Sharing out the kinetic energy in He₂H₃⁶⁺ as a piece of the body-centred cubic lattice

Nuclei 1–5, of charges 1, 1, 2, 2, 1, are fixed at (0,0,2), (1,1,1), (2,2,0), (2,2,2) and (3,3,3), in units of 1.2/√3. An electron in ℝ³, at distances r₁, …, r₅ from them, has H = −½Δ − 1/r₁ − 1/r₂ − 2/r₃ − 2/r₄ − 1/r₅ in atomic units. How well do fragments of fewer than 5 nuclei bound its ground energy E from below?

Bounds are rounded outwards (lower ones down, upper ones up). Gaps, and the percentages of them closed, come from the printed bounds.

The point group is Cs, and no two sites are equivalent. The distances are
site | to 1 | to 2 | to 3 | to 4 | to 5
1 | 0 | 1.2 | 2.4 | 1.96 | 3.02
2 | 1.2 | 0 | 1.2 | 1.2 | 2.4
3 | 2.4 | 1.2 | 0 | 1.39 | 2.30
4 | 1.96 | 1.2 | 1.39 | 0 | 1.2
5 | 3.02 | 2.4 | 2.30 | 1.2 | 0

If H is an average of Hamiltonians with charges on fewer sites, E is at least the average of their ground energies, since H's ground state is a trial state for each of these fragments. Single atoms do best with charge 7 each and the weights 1/7, 1/7, 2/7, 2/7 and 1/7, which gives E ≥ −24.5. For more sites, a search with linear programs picks weights, and charges in steps of 0.5. Beyond pairs it skips some sets of sites, favouring the most spread out. Pairs are certified in spheroidal coordinates, larger fragments by Birman–Schwinger.

With nearest-neighbour pairs:
−½Δ − 5/r₁ − 1.5/r₂ (sites 1.2 apart) ≥ −13.76, weight 1/5
−½Δ − 1.5/r₂ − 5/r₃ (sites 1.2 apart) ≥ −13.76, weight 1/5
−½Δ − 2/r₂ − 5/r₃ ≥ −14.18, weight 1/5
−½Δ − 5/r₄ − 2.5/r₅ (sites 1.2 apart) ≥ −14.60, weight 2/5
The charges add up: (1/5)(5) = 1 on {1}; (1/5)(1.5) + (1/5)(1.5) + (1/5)(2) = 1 on {2}; (1/5)(5) + (1/5)(5) = 2 on {3}; (2/5)(5) = 2 on {4}; (2/5)(2.5) = 1 on {5}. So E ≥ −(1/5)(13.76) − (1/5)(13.76) − (1/5)(14.18) − (2/5)(14.60) ≥ −14.18.

With all pairs:
−½Δ − 3.5/r₁ − 3.5/r₃ (sites 2.4 apart) ≥ −7.61, weight 1/7
−½Δ − 3.5/r₁ − 3.5/r₄ (sites 1.96 apart) ≥ −7.99, weight 1/7
−½Δ − 3.5/r₂ − 3.5/r₅ (sites 2.4 apart) ≥ −7.61, weight 2/7
−½Δ − 3.5/r₃ − 3.5/r₄ (sites 1.39 apart) ≥ −8.99, weight 3/7
The charges add up: (1/7)(3.5) + (1/7)(3.5) = 1 on {1}; (2/7)(3.5) = 1 on {2}; (1/7)(3.5) + (3/7)(3.5) = 2 on {3}; (1/7)(3.5) + (3/7)(3.5) = 2 on {4}; (2/7)(3.5) = 1 on {5}. So E ≥ −(1/7)(7.61) − (1/7)(7.99) − (2/7)(7.61) − (3/7)(8.99) ≥ −8.26.

With triples:
−½Δ − 1.5/r₁ − 2.5/r₃ − 3/r₄ (sites 2.4, 1.96, 1.39 apart) ≥ −7.21, weight 2/3
−½Δ − 2.5/r₂ − 1.5/r₃ − 2.5/r₅ (sites 1.2, 2.4, 2.30 apart) ≥ −5.55, weight 2/15
−½Δ − 3/r₂ − 2/r₃ − 3/r₅ ≥ −7.58, weight 1/15
−½Δ − 3.5/r₂ − 3.5/r₅ (sites 2.4 apart) ≥ −7.61, weight 2/15
The charges add up: (2/3)(1.5) = 1 on {1}; (2/15)(2.5) + (1/15)(3) + (2/15)(3.5) = 1 on {2}; (2/3)(2.5) + (2/15)(1.5) + (1/15)(2) = 2 on {3}; (2/3)(3) = 2 on {4}; (2/15)(2.5) + (1/15)(3) + (2/15)(3.5) = 1 on {5}. So E ≥ −(2/3)(7.21) − (2/15)(5.55) − (1/15)(7.58) − (2/15)(7.61) ≥ −7.07.

With quadruples:
−½Δ − 2/r₁ − 2/r₃ − 2/r₄ − 0.5/r₅ (sites 2.4, 1.96, 3.02, 1.39, 2.30, 1.2 apart) ≥ −5.10, weight 1/2
−½Δ − 2/r₂ − 2/r₃ − 2/r₄ − 1.5/r₅ (sites 1.2, 1.2, 2.4, 1.39, 2.30, 1.2 apart) ≥ −6.80, weight 1/2
The charges add up: (1/2)(2) = 1 on {1}; (1/2)(2) = 1 on {2}; (1/2)(2) + (1/2)(2) = 2 on {3}; (1/2)(2) + (1/2)(2) = 2 on {4}; (1/2)(0.5) + (1/2)(1.5) = 1 on {5}. So E ≥ −(1/2)(5.10) − (1/2)(6.80) ≥ −5.95.

All 5 nuclei together, with 10 Sturmian shells each, give −5.878 ≤ E ≤ −5.845 in 1.7 s. Gaps are measured from −5.845.
fragments | site sets tried | lower | gap/(−E) | previous gap closed | added time
atoms | 5 | −24.5 | 319% | – | –
nearest-neighbour pairs | 4 | −14.18 | 143% | 55% | 0.4 s
all pairs | 10 | −8.26 | 41% | 71% | 0.4 s
triples | 7 | −7.07 | 21% | 49% | 13 s
quadruples | 4 | −5.95 | 1.8% | 91% | 20 s
About 11% of the last gap is slack in the fragments' own floors, judging by uncertified energies.

By weight, the chosen pairs are 1.90 apart, against 1.83 over all 10 pairs. Searching again without one pair takes −8.26 to −9.71 for {3,4}, −8.44 for {2,5}, −8.44 for {1,4} and −8.40 for {1,3}. The pair bound lets each fragment choose its own state, with these uncertified moments:
state | ⟨−½Δ⟩ | ⟨1/r⟩ at 1 | ⟨1/r⟩ at 2 | ⟨1/r⟩ at 3 | ⟨1/r⟩ at 4 | ⟨1/r⟩ at 5
{1,3}, charges 3.5, 3.5 | 6.00 | 1.94 | – | 1.94 | – | –
{1,4}, charges 3.5, 3.5 | 5.80 | 1.97 | – | – | 1.97 | –
{2,5}, charges 3.5, 3.5 | 6.00 | – | 1.94 | – | – | 1.94
{3,4}, charges 3.5, 3.5 | 5.39 | – | – | 2.05 | 2.05 | –
all 5 | 2.0 | 0.524 | 1.02 | 1.16 | 1.67 | 0.657
On average they pay 5.71 of kinetic energy for 14.0 of attraction, where the real state pays 2.0 for 7.8.

The nuclei repel by at least 12.19, so the −14.18 from nearest-neighbour pairs, unlike the atoms' bound, puts this geometry above −2, the energy of He⁺ and 4 distant bare nuclei.